Consistent marginals for the spin-1 XXZ J₁–J₂ chain with off-diagonal exchange

Each site n ∈ ℤ has a spin Sₙ of length 1 (ħ = 1), and

H = Σₙ [SˣₙSˣₙ₊₁ + SʸₙSʸₙ₊₁ + 0.5 (SᶻₙSᶻₙ₊₁ + SˣₙSˣₙ₊₂ + SʸₙSʸₙ₊₂) + 0.25 SᶻₙSᶻₙ₊₂ + SᶻₙSˣₙ₊₁ + SˣₙSᶻₙ₊₁].

Bound the ground-state energy per site, e, by requiring a cluster's density matrix to look translation invariant.

Gaps and percentages come from the printed, rounded numbers, unless stated otherwise.

On S₁S₂S₃, sharing each term equally among its copies gives

K = (1/2) (Sˣ₁Sˣ₂ + Sʸ₁Sʸ₂ + Sˣ₂Sˣ₃ + Sʸ₂Sʸ₃ + Sˣ₁Sˣ₃ + Sʸ₁Sʸ₃ + Sᶻ₁Sˣ₂ + Sˣ₁Sᶻ₂ + Sᶻ₂Sˣ₃ + Sˣ₂Sᶻ₃) + (1/4) (Sᶻ₁Sᶻ₂ + Sᶻ₂Sᶻ₃ + Sᶻ₁Sᶻ₃),

whose translates add up to H. The lowest of the 27 levels of K is −1.4330. So e ≥ −1.4330 (bounds are verified and rounded outwards). Averaged over translations, the true state has the same reduced density matrix (marginal) on S₁S₂ and S₂S₃, and minimizing ⟨K⟩ under that condition raises the bound to −1.4223. To see what matters, each row below requires one more operator to have the same mean on all its copies in the cluster. Each was picked for its gain and simplicity, from up to 13 tried at that step. Any last rows that gained almost nothing are left out.

operator | copies' means in the previous optimal density matrix | e ≥ | part of the full gain so far | lost if only this row is dropped (from unrounded values)
SᶻₙSˣₙ₊₁ | −0.51, −0.35 | −1.4255 | 70% | 6%
SᶻₙSˣₙ₊₁ + SˣₙSᶻₙ₊₁ | −0.831, −0.886 | −1.4241 | 83% | 5%
(Sᶻₙ)² | 0.688, 0.705, 0.688 | −1.4239 | 85% | 2%
(Sˣₙ)² | 0.766, 0.764, 0.766 | −1.4238 | 86% | 1%

The multipliers of these conditions add terms that cancel between translates. Rounded, they give the certificate

K′ = 0.5 (Sˣ₁Sˣ₂ + Sʸ₁Sʸ₂) + 0.5 (Sˣ₂Sˣ₃ + Sʸ₂Sʸ₃) + 0.25 Sᶻ₁Sᶻ₂ + 0.25 Sᶻ₂Sᶻ₃ + 0.5 (Sˣ₁Sˣ₃ + Sʸ₁Sʸ₃) + 0.25 Sᶻ₁Sᶻ₃ + 0.6 (Sᶻ₁Sˣ₂ + Sˣ₁Sᶻ₂) + 0.4 (Sᶻ₂Sˣ₃ + Sˣ₂Sᶻ₃) − 0.2 Sᶻ₁Sˣ₂ + 0.2 Sᶻ₂Sˣ₃ − 0.05 (Sᶻ₁)² + 0.1 (Sᶻ₂)² − 0.05 (Sᶻ₃)² + 0.05 (Sˣ₁)² − 0.1 (Sˣ₂)² + 0.05 (Sˣ₃)².

The lowest of the 27 levels of K′ is −1.4238. So e ≥ −1.4238. The full −1.4223 uses all the conditions, in a separate certificate.

Matrix-product states of bond dimension χ give e ≤ −1.4135 (χ = 2) and −1.4146 (χ = 4 to 32). The best product state found has −1.3828, so the correlation energy is about 0.0318. The table's three lower bounds impose no condition, equal means for the terms of H, and equal marginals. The gap from the third to −1.4146 is given relative to the correlation energy.

cluster | states | no condition | terms of H | marginals | gap | time
S₁S₂S₃ | 27 | −1.4330 | −1.4330 | −1.4223 | 24% | 0.3 s
S₁…S₄ | 81 | −1.442 | −1.4224 | −1.4216 | 22% | 0.1 s

Hence −1.4216 ≤ e ≤ −1.4146. The lower bound comes from the marginals on S₁…S₄, by a separate certificate that is not printed. On S₁…S₄, operators outside H close 10% of the gap left at −1.4224.

uncertified mean | optimum on 3 spins | on 4 | trial state
SˣₙSˣₙ₊₁ + SʸₙSʸₙ₊₁ | −0.691 | −0.694 | −0.672
SᶻₙSᶻₙ₊₁ | −0.484 | −0.486 | −0.479
SˣₙSˣₙ₊₂ + SʸₙSʸₙ₊₂ | 0.516 | 0.529 | 0.547
SᶻₙSᶻₙ₊₂ | 0.435 | 0.423 | 0.430
SᶻₙSˣₙ₊₁ + SˣₙSᶻₙ₊₁ | −0.855 | −0.855 | −0.884
SᶻₙSˣₙ₊₁ | −0.428 | −0.427 | −0.442
(Sᶻₙ)² | 0.704 | 0.706 | 0.708
(Sˣₙ)² | 0.761 | 0.760 | 0.765

The optimum has entropy 1.10 bits on S₁S₂S₃ but 1.18 on S₁S₂, a drop that no translation-invariant state can have. On S₁…S₄ the drop is 1.1 bits.

With coefficient g on O = SᶻₙSˣₙ₊₁ + SˣₙSᶻₙ₊₁, equal marginals within S₁…S₄ and freshly optimized trial states with χ ≤ 16 give:

g | e ≥ | e ≤ | product state | gap | ⟨O⟩ at the optimum | in the trial state
0.25 | −1.028 | −0.976 | −0.769 | 25% | −0.113 | −0.138
0.5 | −1.073 | −1.038 | −0.890 | 24% | −0.422 | −0.411
1 | −1.4216 | −1.4146 | −1.3828 | 22% | −0.855 | −0.884
1.5 | −1.88315 | −1.88287 | −1.88020 | 10% | −0.973 | −0.976
2 | −2.38334 | −2.38252 | −2.37890 | 23% | −1.019 | −1.018